Replacing the long-range repulsion in a C₁₁H₁₁ radical with one square by a short-range lower bound

The molecule is C₁₁H₁₁, with the SMILES [CH2]C(=C)C=CC=CC1=CC=C1. Its 11 carbons, numbered in that order, have one π orbital each, and the 11 bonds are 1–2–3, 4–5–…–11, 2–4 and 8–11. The Hamiltonian is H = −t Σ hᵢⱼ + U Σ nᵢ↑nᵢ↓ + Σ Vᵢⱼ(nᵢ − 1)(nⱼ − 1), where hᵢⱼ = Σσ (c†ᵢσ cⱼσ + h.c.) hops along a bond. Here t = 2.4 eV and U = 11.13 eV. The geometry is idealized as flat, with bonds of 1.4 Å, regular rings, radial bonds from the rings and 120° angles in the chains; 1–2–4–5, 2–4–5–6, 4–5–6–7, 5–6–7–8 and 6–7–8–11 are trans. The last sum has each pair of atoms once. At r Å apart, Vᵢⱼ is the Mataga–Nishimoto form U/(1 + Ur/14.4) rounded to 0.01 eV, which at the shortest distances gives 5.35 eV at 1.40 Å, 4.40 eV at 1.98 Å and 3.87 eV at 2.425 Å.

E₀ is the lowest energy of this finite Pariser–Parr–Pople model with 11 π electrons. How much of the repulsion can a short-range model keep, while staying below it as an operator?

Bounds are rounded outwards (lower ones down, upper ones up), and the uniform repulsion W is rounded down. Errors come from the printed numbers.

Up to one-body terms the repulsion is ½Σᵢⱼ Vᵢⱼnᵢnⱼ, with Vᵢᵢ = U. Some of its rows are:
atom 1: 11.13, 5.35, 3.87, 3.87, 2.88, 2.34, 1.95, 1.68, 1.59, 1.39, 1.45
atom 2: 5.35, 11.13, 5.35, 5.35, 3.87, 2.88, 2.34, 1.95, 1.79, 1.56, 1.65
atom 3: 3.87, 5.35, 11.13, 3.87, 3.52, 2.62, 2.27, 1.87, 1.68, 1.49, 1.62
atom 4: 3.87, 5.35, 3.87, 11.13, 5.35, 3.87, 2.88, 2.34, 2.16, 1.82, 1.92
atom 5: 2.88, 3.87, 3.52, 5.35, 11.13, 5.35, 3.87, 2.88, 2.49, 2.09, 2.29
atom 6: 2.34, 2.88, 2.62, 3.87, 5.35, 11.13, 5.35, 3.87, 3.28, 2.59, 2.83

Put xᵢ = nᵢ − 1, so that Σxᵢ = 0; all eigenvalues below are on such neutral vectors. If V − W is positive semidefinite on them, dropping ½x·(V − W)x can only lower the energy. This is Onsager's argument, and it leaves the repulsion W and a one-body potential. The simpler model's ground state, tried in the full H, also gives an upper bound. A uniform on-site W can be as large as V's least eigenvalue, 4.651 eV, whose charge pattern is (0.03, −0.10, 0.06, 0.08, −0.11, 0.23, −0.37, 0.61, −0.41, 0.33, −0.36). With W = 4.65 eV, the dropped term's mean in H's numerical ground state is spread over V's eigenvectors as follows.

eigenvalue v | ⟨x²⟩ along it | ½(v − 4.65)⟨x²⟩
4.651 | 0.4483 | 0.0002
4.803 | 0.4950 | 0.038
5.145 | 0.4352 | 0.108
5.556 | 0.3732 | 0.169
6.363 | 0.2950 | 0.253
6.745 | 0.2337 | 0.245
7.273 | 0.1958 | 0.257
7.952 | 0.1707 | 0.282
11.480 | 0.0869 | 0.297
19.454 | 0.0272 | 0.201

A small semidefinite program then chooses, for each of three ranges, a W that is positive semidefinite on neutral vectors and makes that mean nearly least, and V − W ⪰ 0 is checked exactly after rounding. The table has each entry where some W isn't 0.

atom or pair | V | W on-site | W up to one bond | W up to two bonds
1 | 11.13 | 7.34 | 6.49 | 8.85
2 | 11.13 | 3.83 | 7.09 | 7.68
3 | 11.13 | 6.42 | 7.48 | 7.89
4 | 11.13 | 5.44 | 6.07 | 7.74
5 | 11.13 | 4.36 | 5.00 | 6.67
6 | 11.13 | 4.81 | 6.40 | 7.15
7 | 11.13 | 5.15 | 6.93 | 6.74
8 | 11.13 | 3.89 | 4.91 | 7.53
9 | 11.13 | 4.47 | 6.70 | 7.28
10 | 11.13 | 5.16 | 8.15 | 8.59
11 | 11.13 | 4.93 | 6.30 | 8.25
1–2 | 5.35 | 0 | 1.35 | 2.58
2–3 | 5.35 | 0 | 1.55 | 2.12
2–4 | 5.35 | 0 | 1.10 | 2.09
4–5 | 5.35 | 0 | 0.34 | 1.53
5–6 | 5.35 | 0 | 0.55 | 1.56
6–7 | 5.35 | 0 | 1.34 | 1.41
7–8 | 5.35 | 0 | 0.88 | 1.44
8–9 | 5.35 | 0 | 0.09 | 1.78
8–11 | 5.35 | 0 | 0.07 | 2.23
9–10 | 5.35 | 0 | 1.72 | 2.26
10–11 | 5.35 | 0 | 1.62 | 2.69
1–3 | 3.87 | 0 | 0 | 1.32
1–4 | 3.87 | 0 | 0 | 1.30
2–5 | 3.87 | 0 | 0 | 0.24
3–4 | 3.87 | 0 | 0 | 0.76
4–6 | 3.87 | 0 | 0 | 0.66
5–7 | 3.87 | 0 | 0 | 0.41
6–8 | 3.87 | 0 | 0 | 0.42
7–9 | 3.71 | 0 | 0 | −0.14
7–11 | 3.71 | 0 | 0 | 0.36
8–10 | 4.40 | 0 | 0 | 1.55
9–11 | 4.40 | 0 | 0 | 1.11

Each interacting model's energy is certified by Barta's inequality in Lieb's cone of spin-reflection-positive states, in about 1.0 s. The best determinant found gives −16.826 eV, which is 1.582 eV above the last row's upper bound. Errors are measured from that bound, as shares of this correlation energy.

W | largest eigenvalue of V − W | dropped term's mean in H's state | Σ⟨nᵢ↑nᵢ↓⟩ in the simpler model | E₀ ≥ | E₀ ≤ | lower bound's error
none (Hartree) | 19.45 | 8.268 | degenerate | −29.946 | – | 729%
uniform on-site | 14.80 | 1.850 | 1.63 | −20.520 | −18.077 | 134%
on-site | 14.44 | 1.487 | 1.58 | −20.110 | −18.133 | 108%
up to one bond | 11.08 | 0.606 | 1.47 | −19.072 | −18.337 | 42%
up to two bonds | 6.24 | 0.257 | 1.41 | −18.677 | −18.397 | 17%
all of V | 0.00 | 0.000 | 1.38 | −18.409 | −18.408 | –

Cutting V off in the fluctuations x, while keeping the one-body potential, isn't safe. Taking U alone or U and the bonds' Vᵢⱼ as W leaves least eigenvalues of −6.48 and −7.58 eV in V − W, and gives energies of about −12.886 and −18.239 eV, both above E₀.